A lower bound worked in full for lithioacetylene (LiCCH), (4e, 4o)

The model geometry is linear, with these bond lengths in Å: C1–C2 1.23; Li–C2 1.89; C1–H 1.08. H is the Coulomb Hamiltonian of 4 electrons in the 4 natural orbitals of a ¹A₁ CASSCF/STO-3G solution, with 6 inner orbitals (6 a₁) kept full.

Orbitals (C2v labels; main atomic weights):
1 (b₁), 2 (b₂): π(C1–C2); C1 2p 50%, C2 2p 48%
3 (b₁), 4 (b₂): π*(C1–C2); C2 2p 50%, C1 2p 49%

With E_pq = Σ_σ a†_pσ a_qσ, and leaving out the constant energy of the nuclei and inner orbitals, H = Σ h_pq E_pq + ½ Σ (pq|rs)(E_pq E_rs − δ_qr E_ps). The integrals below, rounded to whole millihartrees (mEh), define this finite model, whose lower bounds say nothing about the continuum. Those not related to them by permutation symmetry are zero.
h₁₁ = −1656, h₂₂ = −1656, h₃₃ = −1310, h₄₄ = −1310, h₁₃ = −37, h₂₄ = −37
(11|11) = 499, (22|22) = 499, (33|33) = 523, (44|44) = 523, (11|22) = 459, (11|33) = 502, (11|44) = 464, (22|33) = 464, (22|44) = 502, (33|44) = 480
(12|12) = 20, (13|13) = 158, (14|14) = 16, (23|23) = 16, (24|24) = 158, (34|34) = 21
(11|13) = 14, (11|24) = 12, (12|14) = 1, (12|23) = 1, (12|34) = 19, (13|22) = 12, (13|24) = 126, (13|33) = 9, (13|44) = 8, (14|23) = 16, (14|34) = 1, (22|24) = 14, (23|34) = 1, (24|33) = 8, (24|44) = 9

Enclose its lowest singlet energy E by a trial state and a certificate short enough to check.

Energy bounds are rounded outwards (lower ones down, upper ones up), and floors on eigenvalues and the certificate's constant are rounded down. Gaps come from the printed energies.

The determinant Φ with occupations |2200⟩ has E₀ = 2h₁₁ + 2h₂₂ + (11|11) + (22|22) + 4(11|22) − 2(12|12) = −3830. These orthogonal functions have its spin:
E₃₁E₄₂Φ, with squared norm 4 and coupling to Φ 4(13|24) − 2(14|23) = 472
E₃₁²Φ/2, with coupling to Φ (13|13) = 158, lies −2h₁₁ + 2h₃₃ − (11|11) + (33|33) − 4(11|22) + 4(22|33) + 2(12|12) − 2(23|23) = 744 above it
E₄₂²Φ/2, with coupling to Φ (24|24) = 158
E₃₁²E₄₂²Φ/4, with coupling to Φ 0
On Φ and these, H − E₀ has the lower triangle [0; 472, 4194; 158, 466, 744; 158, 466, 0, 744; 0, 472, 158, 158, 1514]. The coefficients 1, −0.08, −0.16, −0.16, 0.05 give E ≤ −3830 − 92.8934/1.0793 ≤ −3916.06. Full CI, which is numerically exact, gives E ≤ −3919.234, so the correlation energy E₀ − E is 89.234 mEh.

On 4 electrons, H is a sum over pairs of K = (h + h′)/3 + v, where h and h′ act on the pair's two electrons and v is their repulsion. A singlet has on average 3 singlet and 3 triplet pairs. Each costs at least K's lowest eigenvalue for its spin (the D condition). The normalized pair 11 has 2×(−1656)/3 + 499 = −605.0, and 12 has (−1656 − 1656)/3 + 459 ± 20. Here are K's blocks, as rounded lower triangles, each with a floor on its eigenvalues that was proved by exact elimination.
Singlet 11, 13, 22, 24, 33, 44: [−605.0; 2.4, −328.7; 20.0, 1.4, −605.0; 1.4, 35.0, 2.4, −328.7; 158.0, −4.7, 16.0, 1.4, −350.3; 16.0, 1.4, 158.0, −4.7, 21.0, −350.3] ≥ −688.6
Singlet 12, 14, 23, 34: [−625.0; 0.7, −508.7; 0.7, 145.0, −508.7; 142.0, −3.3, −3.3, −372.3] ≥ −688.8
Triplet 12, 14, 23, 34: [−665.0; −1.3, −540.7; 1.3, −107.0, −540.7; 110.0, −5.3, 5.3, −414.3] ≥ −706.5
Triplet 13, 24: [−644.7; 3.0, −644.7] ≥ −647.7
So E ≥ −3×688.8 − 3×706.5 = −4185.9, a gap of 299% of the correlation energy.

Holes give the Q condition. The full shell has the Fock elements F₁₁ = −1656 + 499 + 2×459 − 20 + 2×502 − 158 + 2×464 − 16 = 1499, F₂₂ = −1656 + 499 + 2×459 − 20 + 2×464 − 16 + 2×502 − 158 = 1499, F₃₃ = −1310 + 523 + 2×502 − 158 + 2×464 − 16 + 2×480 − 21 = 1910, F₄₄ = −1310 + 523 + 2×464 − 16 + 2×502 − 158 + 2×480 − 21 = 1910, F₁₃ = 24 and F₂₄ = 24, and the energy tr(h + F) = 886. Its 4 holes have −F for h and the same repulsion, and form 3 singlet and 3 triplet pairs.
Singlet 11, 13, 22, 24, 33, 44: [−500.3; 8.5, −476.3; 20.0, 1.4, −500.3; 1.4, 35.0, 8.5, −476.3; 158.0, 1.4, 16.0, 1.4, −750.3; 16.0, 1.4, 158.0, 1.4, 21.0, −750.3] ≥ −835.4
Singlet 12, 14, 23, 34: [−520.3; 5.0, −656.3; 5.0, 145.0, −656.3; 142.0, 1.0, 1.0, −772.3] ≥ −836.2
Triplet 12, 14, 23, 34: [−560.3; 3.0, −688.3; −3.0, −107.0, −688.3; 110.0, −1.0, 1.0, −814.3] ≥ −855.4
Triplet 13, 24: [−792.3; 3.0, −792.3] ≥ −795.4
So E ≥ 886 − 3×836.2 − 3×855.4 = −4188.8, a gap of 302%.

Subtracting squares first does better. Let γ_pq = ⟨E_pq⟩ and Γ_pq,rs = Σ_στ ⟨a†_pσ a†_qτ a_sτ a_rσ⟩ = Γ_qp,sr = Γ_rs,pq in a real state, so that ⟨H⟩ = Σ h_pq γ_pq + ½ Σ (pr|qs) Γ_pq,rs. ‖B‖² is ⟨B†B⟩ summed over any spin components, P†_pq = a†_p↑a†_q↓ + a†_q↑a†_p↓ (one term if p = q), and σ_pq = a†_p σ a_q with Pauli's matrices.
s₁ = ‖E₁₃ + 0.96E₂₄ + 0.32E₃₁ + 0.32E₄₂‖² = 0.1024γ₁₁ + 0.1024γ₂₂ + γ₃₃ + 0.9216γ₄₄ + 1.1024Γ₁₃,₃₁ + 1.024Γ₂₄,₄₂ + 0.64Γ₁₁,₃₃ + 1.2544Γ₁₂,₃₄ + 2.1248Γ₁₄,₃₂ + 0.6144Γ₂₂,₄₄
s₂ = ‖P†₁₁ + P†₂₂ + 0.18P†₃₃ + 0.18P†₄₄‖² = 2.0648 − γ₁₁ − γ₂₂ − 0.0324γ₃₃ − 0.0324γ₄₄ + 0.5Γ₁₁,₁₁ + 0.5Γ₂₂,₂₂ + 0.0162Γ₃₃,₃₃ + 0.0162Γ₄₄,₄₄ + Γ₁₁,₂₂ + 0.18Γ₁₁,₃₃ + 0.18Γ₁₁,₄₄ + 0.18Γ₂₂,₃₃ + 0.18Γ₂₂,₄₄ + 0.0324Γ₃₃,₄₄
s₃ = ‖E₂₃ + 0.66E₄₃ + 0.46E₂₁‖² = 0.2116γ₁₁ + 1.4356γ₃₃ + 0.92γ₁₃ + 0.2116Γ₁₂,₂₁ + Γ₂₃,₃₂ + 0.4356Γ₃₄,₄₃ + 0.92Γ₁₂,₂₃ + 0.6072Γ₁₄,₂₃ + 1.32Γ₂₃,₃₄
s₄ = ‖P†₁₁ − P†₂₂ + 0.16P†₃₃ − 0.16P†₄₄‖² = 2.0512 − γ₁₁ − γ₂₂ − 0.0256γ₃₃ − 0.0256γ₄₄ + 0.5Γ₁₁,₁₁ + 0.5Γ₂₂,₂₂ + 0.0128Γ₃₃,₃₃ + 0.0128Γ₄₄,₄₄ − Γ₁₁,₂₂ + 0.16Γ₁₁,₃₃ − 0.16Γ₁₁,₄₄ − 0.16Γ₂₂,₃₃ + 0.16Γ₂₂,₄₄ − 0.0256Γ₃₃,₄₄
s₅ = ‖σ₁₃ + σ₂₄ − 0.26σ₄₂ − 0.25σ₃₁‖² = 0.1875γ₁₁ + 0.2028γ₂₂ + 3γ₃₃ + 3γ₄₄ − 2.125Γ₁₃,₁₃ − 1.0625Γ₁₃,₃₁ − 2.1352Γ₂₄,₂₄ − 1.0676Γ₂₄,₄₂ + 1.5Γ₁₁,₃₃ + 1.02Γ₁₂,₃₄ + 2.04Γ₁₂,₄₃ − 4.26Γ₁₄,₂₃ − 2.13Γ₁₄,₃₂ + 1.56Γ₂₂,₄₄
s₆ = ‖E₂₄ − 0.97E₁₃ + 0.02E₃₁ − 0.01E₄₂‖² = 0.0004γ₁₁ + 0.0001γ₂₂ + 0.9409γ₃₃ + γ₄₄ + 0.9413Γ₁₃,₃₁ + 1.0001Γ₂₄,₄₂ − 0.0388Γ₁₁,₃₃ + 0.0594Γ₁₂,₃₄ − 1.9404Γ₁₄,₃₂ − 0.02Γ₂₂,₄₄
s₇ = ‖E₁₄ + 0.75E₂₃‖² = 0.5625γ₃₃ + γ₄₄ + Γ₁₄,₄₁ + 0.5625Γ₂₃,₃₂ + 1.5Γ₁₃,₄₂
s₈ = ‖E₂₁ − 0.87E₂₃ + 0.62E₄₃‖² = γ₁₁ + 1.1413γ₃₃ − 1.74γ₁₃ + Γ₁₂,₂₁ + 0.7569Γ₂₃,₃₂ + 0.3844Γ₃₄,₄₃ − 1.74Γ₁₂,₂₃ + 1.24Γ₁₄,₂₃ − 1.0788Γ₂₃,₃₄
s₉ = ‖E₁₂ + 0.84E₃₄ − 0.77E₂₁ − 0.65E₄₃‖² = 0.5929γ₁₁ + γ₂₂ + 0.4225γ₃₃ + 0.7056γ₄₄ + 1.5929Γ₁₂,₂₁ + 1.1281Γ₃₄,₄₃ − 1.54Γ₁₁,₂₂ − 2.5936Γ₁₃,₂₄ + 2.681Γ₁₄,₂₃ − 1.092Γ₃₃,₄₄
s₁₀ = ‖E₂₁ + 0.86E₄₃ + 0.77E₁₂ + 0.66E₃₄‖² = γ₁₁ + 0.5929γ₂₂ + 0.7396γ₃₃ + 0.4356γ₄₄ + 1.5929Γ₁₂,₂₁ + 1.1752Γ₃₄,₄₃ + 1.54Γ₁₁,₂₂ + 2.6444Γ₁₃,₂₄ + 2.7364Γ₁₄,₂₃ + 1.1352Γ₃₃,₄₄

In ⟨H⟩ − 180.3s₁ − 54s₂ − 15.4s₃ − 13s₄ − 12s₅ − 49s₆ − 47.5s₇ − 4.6s₈ − 20s₉ − 5s₁₀, these coefficients change:
constant: −2.0648×54 − 2.0512×13 ≥ −138.17
γ₁₁: −1656 − 0.1024×180.3 + 54 − 0.2116×15.4 + 13 − 0.1875×12 − 0.0004×49 − 4.6 − 0.5929×20 − 5 ≈ −1634.45
γ₂₂: −1656 − 0.1024×180.3 + 54 + 13 − 0.2028×12 − 0.0001×49 − 20 − 0.5929×5 ≈ −1632.87
γ₃₃: −1310 − 180.3 + 0.0324×54 − 1.4356×15.4 + 0.0256×13 − 3×12 − 0.9409×49 − 0.5625×47.5 − 1.1413×4.6 − 0.4225×20 − 0.7396×5 ≈ −1636.55
γ₄₄: −1310 − 0.9216×180.3 + 0.0324×54 + 0.0256×13 − 3×12 − 49 − 47.5 − 0.7056×20 − 0.4356×5 ≈ −1622.87
γ₁₃: −74 − 0.92×15.4 + 1.74×4.6 ≈ −80.16
Γ₁₁,₁₁: 249.5 − 0.5×54 − 0.5×13 = 216
Γ₁₂,₂₁: 20 − 0.2116×15.4 − 4.6 − 1.5929×20 − 1.5929×5 ≈ −27.68
Γ₁₃,₁₃: 502 + 2.125×12 = 527.5
Γ₁₃,₃₁: 158 − 1.1024×180.3 + 1.0625×12 − 0.9413×49 ≈ −74.14
Γ₁₄,₄₁: 16 − 47.5 = −31.5
Γ₂₂,₂₂: 249.5 − 0.5×54 − 0.5×13 = 216
Γ₂₃,₃₂: 16 − 15.4 − 0.5625×47.5 − 0.7569×4.6 ≈ −29.6
Γ₂₄,₂₄: 502 + 2.1352×12 ≈ 527.62
Γ₂₄,₄₂: 158 − 1.024×180.3 + 1.0676×12 − 1.0001×49 ≈ −62.82
Γ₃₃,₃₃: 261.5 − 0.0162×54 − 0.0128×13 ≈ 260.46
Γ₃₄,₄₃: 21 − 0.4356×15.4 − 0.3844×4.6 − 1.1281×20 − 1.1752×5 ≈ −15.91
Γ₄₄,₄₄: 261.5 − 0.0162×54 − 0.0128×13 ≈ 260.46
Γ₁₁,₂₂: 20 − 54 + 13 + 1.54×20 − 1.54×5 = 2.1
Γ₁₁,₃₃: 158 − 0.64×180.3 − 0.18×54 − 0.16×13 − 1.5×12 + 0.0388×49 ≈ 14.71
Γ₁₁,₄₄: 16 − 0.18×54 + 0.16×13 = 8.36
Γ₁₂,₂₃: 2 − 0.92×15.4 + 1.74×4.6 ≈ −4.16
Γ₁₂,₃₄: 252 − 1.2544×180.3 − 1.02×12 − 0.0594×49 ≈ 10.68
Γ₁₂,₄₃: 32 − 2.04×12 = 7.52
Γ₁₃,₂₄: 38 + 2.5936×20 − 2.6444×5 = 76.65
Γ₁₃,₄₂: 32 − 1.5×47.5 = −39.25
Γ₁₄,₂₃: 38 − 0.6072×15.4 + 4.26×12 − 1.24×4.6 − 2.681×20 − 2.7364×5 ≈ 6.76
Γ₁₄,₃₂: 252 − 2.1248×180.3 + 2.13×12 + 1.9404×49 ≈ −10.46
Γ₂₂,₃₃: 16 − 0.18×54 + 0.16×13 = 8.36
Γ₂₂,₄₄: 158 − 0.6144×180.3 − 0.18×54 − 0.16×13 − 1.56×12 + 0.02×49 ≈ 17.68
Γ₂₃,₃₄: 2 − 1.32×15.4 + 1.0788×4.6 ≈ −13.37
Γ₃₃,₄₄: 21 − 0.0324×54 + 0.0256×13 + 1.092×20 − 1.1352×5 ≈ 35.75
Sharing each, unrounded, among its equal moments gives new integrals, and a new K.
Singlet 11, 13, 22, 24, 33, 44: [−657.63; 0.90, −636.97; 2.10, 1.41, −656.58; 1.41, 18.70, 2.36, −620.44; 14.71, −6.17, 8.36, 1.41, −570.11; 8.36, 1.41, 17.68, −4.71, 35.75, −561.00] ≥ −660.39
Singlet 12, 14, 23, 34: [−657.79; 0.67, −653.27; −3.44, −1.85, −655.40; 9.10, −4.36, −11.02, −622.39] ≥ −660.42
Triplet 12, 14, 23, 34: [−602.42; −1.33, −590.27; −0.72, 8.61, −596.20; 1.58, −6.36, −2.35, −590.56] ≥ −602.68
Triplet 13, 24: [−488.70; 57.95, −494.80] ≥ −549.79
So E ≥ −138.17 − 3×660.42 − 3×602.68 = −3927.47, a gap of 9.2%, and with the short trial state −3927.47 ≤ E ≤ −3916.06.

What each square buys, with the weights optimized afresh each time:
square | E ≥ with those up to it | E ≥ with all but it
s₁ | −3965.7 | −4170
s₂ | −3943.6 | −3959.0
s₃ | −3939.5 | −3932.8
s₄ | −3937.7 | −3932.4
s₅ | −3937.1 | −3934.0
s₆ | −3933.3 | −3932.3
s₇ | −3932.4 | −3931.9
s₈ | −3931.8 | −3929.6
s₉ | −3927.7 | −3931.8
s₁₀ | −3926.8 | −3927.7

A semidefinite program over all squares of aa, a†a† and a†a (DQG) certifies −3922.57 (a gap of 3.7%, in 0.02 s). Adding T1 and T2′, the sums of two squares of cubic operators whose three-electron terms cancel, gives −3920.234 (a gap of 1.1%, in 0.04 s).